Moment hierarchy for the transverse-field Ising ferromagnet on the pendant-spin hyperhoneycomb lattice, J = (−1, −1, −1), h = 2.5

Spins 1/2 with Pauli matrices X, Y, Z sit on the infinite hyperhoneycomb lattice with one extra site hanging from every site. Its 3D cell has eight sites (A1 to A4, B1 to B4), and A2(0,1,0) is A2 shifted by (0,1,0) cells. Each cell's ten bonds form three symmetry classes:
class 1, J₁ = −1: A1–A3, A2–A4 (making dimers)
class 2, J₂ = −1: A1–A2, A1–A2(0,1,0), A3–A4(0,0,1), A3–A4(−1,0,1) (making chains)
class 3, J₃ = −1: A1–B1, A2–B3, A3–B4, A4–B2 (to the pendant sites, making dimers)
H = Σ J ZᵢZⱼ − h Σ Xᵢ counts each bond once, with h = 2.5. Bound the ground-state energy per site, e.

Bounds and proved ranges are rounded outwards (lower ends down, upper ends up). Gaps and percentages come from the printed numbers.

Let z₁, z₂, z₃ be the means of ⟨ZZ⟩ over each class and x(A), x(B) those of ⟨X⟩ over each letter's sites. Then e = −0.25 z₁ − 0.5 z₂ − 0.5 z₃ − 1.25 x(A) − 1.25 x(B). Squares give a first bound. Products are symmetrized, so that anticommuting strings cancel, and a string outside H is bounded by ±1.
Call A1 site 0 and A3, A2, A2(0,1,0), B1 sites 1 to 4, with T₁ = Z₀Z₁, T₂ = Z₀Z₂+Z₀Z₃, T₃ = Z₀Z₄ and T₄ = X₀. For V = −1.2 + 0.2 T₁ + 0.2 T₂ + T₄,
  0 ≤ V² = 1.44 − 0.48 T₁ − 0.48 T₂ − 2.4 T₄ + 0.04 T₁² + 0.08 T₁T₂ + 0.4 T₁T₄ + 0.04 T₂² + 0.4 T₂T₄ + T₄².
On average T₁ = z₁, T₂ = 2z₂, T₄ = x(A), T₁² = 1, T₁T₂ ≤ 2, T₁T₄ = 0, T₂² ≤ 4, T₂T₄ = 0 and T₄² = 1, so −0.48 z₁ − 0.96 z₂ − 2.4 x(A) ≥ −2.8.
Call B1 site 0 and A1 site 1, with T₁ = Z₀Z₁ and T₂ = X₀. For V = −1.1 + 0.4 T₁ + T₂,
  0 ≤ V² = 1.21 − 0.88 T₁ − 2.2 T₂ + 0.16 T₁² + 0.8 T₁T₂ + T₂².
On average T₁ = z₃, T₂ = x(B), T₁² = 1, T₁T₂ = 0 and T₂² = 1, so −0.88 z₃ − 2.2 x(B) ≥ −2.37.
Multiplying by 25/48 and 25/44 and adding gives e ≥ −2.8050.

Any state bounds e from above. These repeat a unit along the given cell vectors, perhaps with commuting or disjoint gates on top, so that interval arithmetic can evaluate them on the infinite lattice.
optimized unit | repeated by | e ≤
eight unentangled spins | (1,0,0) (0,1,0) (0,0,1) | −2.5587
eight spins with 10 commuting gates exp(−iθSᶻSᶻ), one a bond, in local axes | (1,0,0) (0,1,0) (0,0,1) | −2.6167
one 16-site cluster | (1,1,0) (1,0,−1) (1,−1,0) | −2.6031
one 16-site cluster joined by three 4-site gates | (1,0,0) (0,2,0) (0,1,−1) | −2.6243

The matrix ⟨P†Q⟩ over any list of operators is positive semidefinite in every state. A ground state averaged over symmetries keeps its energy, so entries can be equated under translations and 16 point operations, and many vanish or coincide by spin symmetries and time reversal. Optimizing over the remaining entries, or moments, is a semidefinite program, whose dual certificate is verified in interval arithmetic. Lists are centred on A1 and B1, with 1 included, and reach is the sum of an operator's sites' distances from the centre, in bonds. For example, with A1, A3, A2, B1 as sites 0 to 3, the matrix's real part includes
P \ Q | Z₀ | Z₁ | Z₂ | Z₃ | iY₀
Z₀ | 1 | z₁ | z₂ | z₃ | x(A)
Z₁ | z₁ | 1 | ⟨Z₁Z₂⟩ | ⟨Z₁Z₃⟩ | 0
Z₂ | z₂ | ⟨Z₁Z₂⟩ | 1 | ⟨Z₂Z₃⟩ | 0
Z₃ | z₃ | ⟨Z₁Z₃⟩ | ⟨Z₂Z₃⟩ | 1 | 0
iY₀ | x(A) | 0 | 0 | 0 | 1

rung | operators added (how many at each centre) | moments | e ≥ | relative gap to −2.6243 | uncertified z₁, z₂, z₃, x(A), x(B) | seconds
1 | X, Y, Z to reach 1 (15+6); H's own bond strings to reach 1 (4+1) | 30 | −2.6905 | 2.5% | 0.44, 0.44, 0.27, 0.82, 0.96 | <0.1
2 | X, Y, Z to reach 2 (42+15); H's own bond strings to reach 3 (13+4) | 148 | −2.6553 | 1.2% | 0.38, 0.38, 0.26, 0.83, 0.96 | <0.1
3 | other Pauli strings on bonds to reach 1 (32+8) | 271 | −2.6447 | 0.78% | 0.33, 0.33, 0.23, 0.85, 0.97 | <0.1
4 | products of spins two steps apart to reach 2 (135+27) | 1006 | −2.6422 | 0.68% | 0.31, 0.31, 0.23, 0.86, 0.97 | 0.8
5 | three-spin products to reach 2 (162+0) | 1134 | −2.6418 | 0.67% | 0.31, 0.31, 0.23, 0.87, 0.97 | 2
6 | X, Y, Z to reach 3 (96+42); other Pauli strings on bonds to reach 3 (104+32) | 3949 | −2.6347 | 0.40% | 0.28, 0.28, 0.22, 0.88, 0.97 | 18
Three-spin products live on connected triples.

Starting from rung 5's −2.6418, each group of operators is either dropped or extended by one shell, and the extensions' gains were used to choose rung 6:
operators | e ≥ if dropped | next reach (how many) | moments | e ≥ if extended
X, Y, Z | −2.6419 | 3 (96+42) | 2629 | −2.6352
H's own bond strings | −2.6419 | 5 (31+13) | 1714 | −2.6417
other Pauli strings on bonds | −2.6418 | 3 (104+32) | 2748 | −2.6412
products of spins two steps apart | −2.6426 | not run | – | –
three-spin products | −2.6422 | not run | – | –
Dropping products of spins two steps apart costs most, 0.0008 or 4.6% of that rung's gap. Of the extensions that were run, that of X, Y, Z gains most, 0.0066 or 38% of that rung's gap. Adding other Pauli strings on bonds gained 0.0106 at first, but none of that is lost by dropping them now.

Rung 6 raises the −2.8050 worked out above to −2.6347, with a separate certificate that isn't printed. So −2.6347 ≤ e ≤ −2.6243, which is 0.0656 to 0.0760 below the unentangled state's −2.5587. Quantum Monte Carlo on 1152 sites at temperature 1/10 gives an uncertified −2.6309 ± 0.0006. Minimizing and maximizing a mean under rung 5 and e ≤ −2.6243 bounds it too.
symmetry-averaged mean | rung 6, uncertified | best trial state | proved range
z₁ | 0.275 | 0.204 | 0.099 to 0.512
z₂ | 0.275 | 0.202 | 0.137 to 0.496
z₃ | 0.220 | 0.203 | not run
x(A) | 0.881 | 0.918 | not run
x(B) | 0.974 | 0.978 | 0.926 to 0.995
ZZ on A1–B3 (2 steps) | 0.090 | not run | −0.011 to 0.236
ZZ on A1–B4 (2 steps) | 0.090 | not run | −0.040 to 0.251
ZZ on A1–A3(1,0,0) (3 steps) | 0.127 | not run | −0.145 to 0.472
ZZ on A1–B2 (3 steps) | 0.055 | not run | not run
ZZ on A1–A1(1,0,0) (4 steps) | 0.133 | not run | not run

At other values of h, rung 5 and a state with commuting gates, its repeating unit and angles chosen afresh for each row, give these bounds, beside some of the rung's uncertified means:
h | e ≥ | e ≤ | relative gap | x(A) | x(B) | ZZ on A1–B3
1 | −1.5284 | −1.5274 | 0.065% | 0.29 | 0.73 | 0.65
1.5 | −1.8258 | −1.8199 | 0.32% | 0.49 | 0.87 | 0.43
2 | −2.2023 | −2.1838 | 0.85% | 0.71 | 0.94 | 0.23
3 | −3.1117 | −3.0990 | 0.41% | 0.93 | 0.98 | 0.06
3.5 | −3.5933 | −3.5859 | 0.21% | 0.95 | 0.99 | 0.04
4.5 | −4.5710 | −4.5677 | 0.072% | 0.97 | 0.99 | 0.02